Free energy of the lattice gas with at most two particles to a bond on the stacked square–octagon lattice

The infinite stacked square–octagon lattice has sites A, B, C and D in each cell (x,y,z). The bonds are A–A(0,0,1), A–B, A–C, A–D(0,−1,0), B–B(0,0,1), B–C(−1,0,0), B–D, C–C(0,0,1), C–D, D–D(0,0,1) and their translates, where a bare letter means cell 0. Each site holds n = 0 to 2 particles, and cᵢⱼ is 1 if nᵢ + nⱼ > 2 and otherwise 0. The Boltzmann weight has a factor (1 − cᵢⱼ) for each bond and (1/2)^nᵢ for each site. Z sums these weights on a box of N sites with free boundaries. Bound p = lim (ln Z)/N, which is −βf per site.

Bounds are rounded outwards (lower ones down, upper ones up), and the gaps between them come from the printed numbers.

Give the states 0, 1, 2 independent probabilities (2/3, 1/3, 0) on every site, which breaks no exclusion. By Gibbs–Bogoliubov, p is at least any state's entropy plus its mean log weight, here 0.6365 + (1/3) ln(1/2), so p ≥ 0.4054.

Order the sites by z, then y, then x, then letter, and write the weight as a product of one factor W per site, which depends on that site and on a few earlier ones, its shield. Summing over the last site turns its W into a number R(shield), and so on backwards, so each site multiplies Z by between min R and max R. Moving a positive factor from some sites in one W to their translates in another leaves p unchanged, and can make R more even. Each site is numbered 0, and its shield 1, 2, … is the first k of its list, but always includes those before the semicolon, with which it interacts.
A: D(0,−1,0), A(0,0,−1); C(−1,0,0), C(0,0,−1), B(0,0,−1), D(0,0,−1), B(1,0,−1), A(0,1,−1), D(1,−1,0)
B: A, C(−1,0,0), B(0,0,−1); D(0,0,−1), A(0,1,−1), C(0,0,−1), D(−1,0,0), D(0,−1,0), B(0,1,−1)
C: A, C(0,0,−1); B, B(1,0,−1), D(0,0,−1), D(1,−1,0), D(1,0,−1), A(1,0,−1), A(0,1,−1)
D: C, B, D(0,0,−1); A(0,1,−1), C(0,1,−1), B(0,1,−1), D(0,1,−1), A, B(1,1,−1)
States that break an exclusion within the shield cannot occur, and are left out.

With nothing moved, only the sites that interact with site 0 matter.
A: W = (1 − c₀₁)(1 − c₀₂) · (1/2)^n₀, so R(00) = 1 + 1/2 + 1/4 = 7/4, R(01) = R(10) = R(11) = 1 + 1/2 = 3/2, and otherwise R = 1.
B: W = (1 − c₀₁)(1 − c₀₂)(1 − c₀₃) · (1/2)^n₀, so R(000) = 1 + 1/2 + 1/4 = 7/4, R(001) = R(010) = R(011) = R(100) = R(101) = R(110) = R(111) = 1 + 1/2 = 3/2, and otherwise R = 1.
C: W = (1 − c₀₁)(1 − c₀₂) · (1/2)^n₀, so R(00) = 1 + 1/2 + 1/4 = 7/4, R(01) = R(10) = R(11) = 1 + 1/2 = 3/2, and otherwise R = 1.
D: W = (1 − c₀₁)(1 − c₀₂)(1 − c₀₃) · (1/2)^n₀, so R(000) = 1 + 1/2 + 1/4 = 7/4, R(001) = R(010) = R(011) = R(100) = R(101) = R(110) = R(111) = 1 + 1/2 = 3/2, and otherwise R = 1.
Hence 1 × 1 × 1 × 1 ≤ e^(4p) ≤ 7/4 × 7/4 × 7/4 × 7/4, and 0.000 ≤ p ≤ 0.560.

At k = 2, move factors from 1 of A to 0 of D; 3 of D to 0 of D; 2 of A to 0 of A; 1 of C to 0 of A; 2 of C to 0 of C; 2 of D to 0 of B and 1 of D to 0 of C.
A: W = (1 − c₀₁)(1 − c₀₂) · (1/2)^n₀ · (7/6)^n₁ · (12/13)^(n₀² − n₂²) · (14/15)^(n₀²), so R(00) = 1.569, R(01) = 1.550, R(02) = 1.377, R(10) = 1.669, R(11) = 1.808, R(12) = 1.607, R(20) = 1.361, R(21) = 1.475, R(22) = 1.875.
B: W = (1 − c₀₁)(1 − c₀₂)(1 − c₀₃) · (1/2)^n₀ · (21/22)^(n₀²), so R(000) = 1 + 0.477 + 0.208 = 1.685, R(001) = R(010) = R(011) = R(100) = R(101) = R(110) = R(111) = 1 + 0.477 = 1.477, and otherwise R = 1.000.
C: W = (1 − c₀₁)(1 − c₀₂) · (1/2)^n₀ · (15/14)^(−n₀² + n₁² + n₂²) · (21/22)^(n₀²), so R(00) = 1 + 0.4455 + 0.1575 = 1.603, R(01) = R(10) = 1.0714 + 0.4773 ≈ 1.549, R(02) = R(20) = 1.318, R(11) = 1.148 + 0.511 = 1.659, R(12) = R(21) = 1.412, R(22) = 1.737.
D: W = (1 − c₀₁)(1 − c₀₂)(1 − c₀₃) · (1/2)^n₀ · (6/7)^n₀ · (11/12)^(n₀ − n₃) · (22/21)^(n₁² + n₂²). The 27 sums run from R(002) = 1.190 to R(222) = 1.727.
Hence, rounding outwards, 1.361 × 1.000 × 1.317 × 1.190 ≤ e^(4p) ≤ 1.875 × 1.685 × 1.737 × 1.727, and 0.189 ≤ p ≤ 0.563.

Next, arbitrary moved factors are optimized for each side separately, the lower one by a local search. The upper bound is then the Markov entropy decomposition, which replaces the entropy per site by that of a site given its shield. Gaps are relative to Δ ≈ 0.428, the midpoint of the best bounds.
k | shield states | p ≥ | p ≤ | gap/Δ | time
2 | 72 | 0.416 | 0.475 | 14% | 0.2 s
3 | 99 | 0.419 | 0.455 | 8.4% | 0.3 s
4 | 198 | 0.424 | 0.441 | 4.0% | 0.3 s
5 | 462 | 0.4270 | 0.4302 | 0.75% | 0.6 s
6 | 1,134 | 0.4270 | 0.4300 | 0.70% | 0.9 s
7 | 2,340 | 0.4270 | 0.4300 | 0.70% | 2 s
8 | 4,896 | 0.4270 | 0.4297 | 0.63% | 9 s
9 | 12,008 | 0.4270 | 0.4297 | 0.63% | 21 s

The Bethe approximation, 0.4283, is not excluded by the bounds. At k = 5, the upper bound is 0.560 with nothing moved, 0.4745 with one-site factors, 0.4320 with pairs and 0.4302 with triples, as with all factors.

The local distribution that attains the k = 9 upper bound has, uncertified, ⟨nᵢ⟩ = 0.339, against 0.333 in the product state. With the weight (1/2)^(nᵢ) changed to w^(nᵢ), w = 5/11 gives p ≤ 0.3982 and w = 11/20 gives p ≤ 0.4629. As p is convex in ln w, with slope ⟨nᵢ⟩, chords to p ≥ 0.4270 prove 0.302 ≤ ⟨nᵢ⟩ ≤ 0.377, averaged over sites. For the entropy s = p − ⟨nᵢ⟩ ln(1/2) that means 0.636 ≤ s ≤ 0.692, out of ln 3 = 1.099.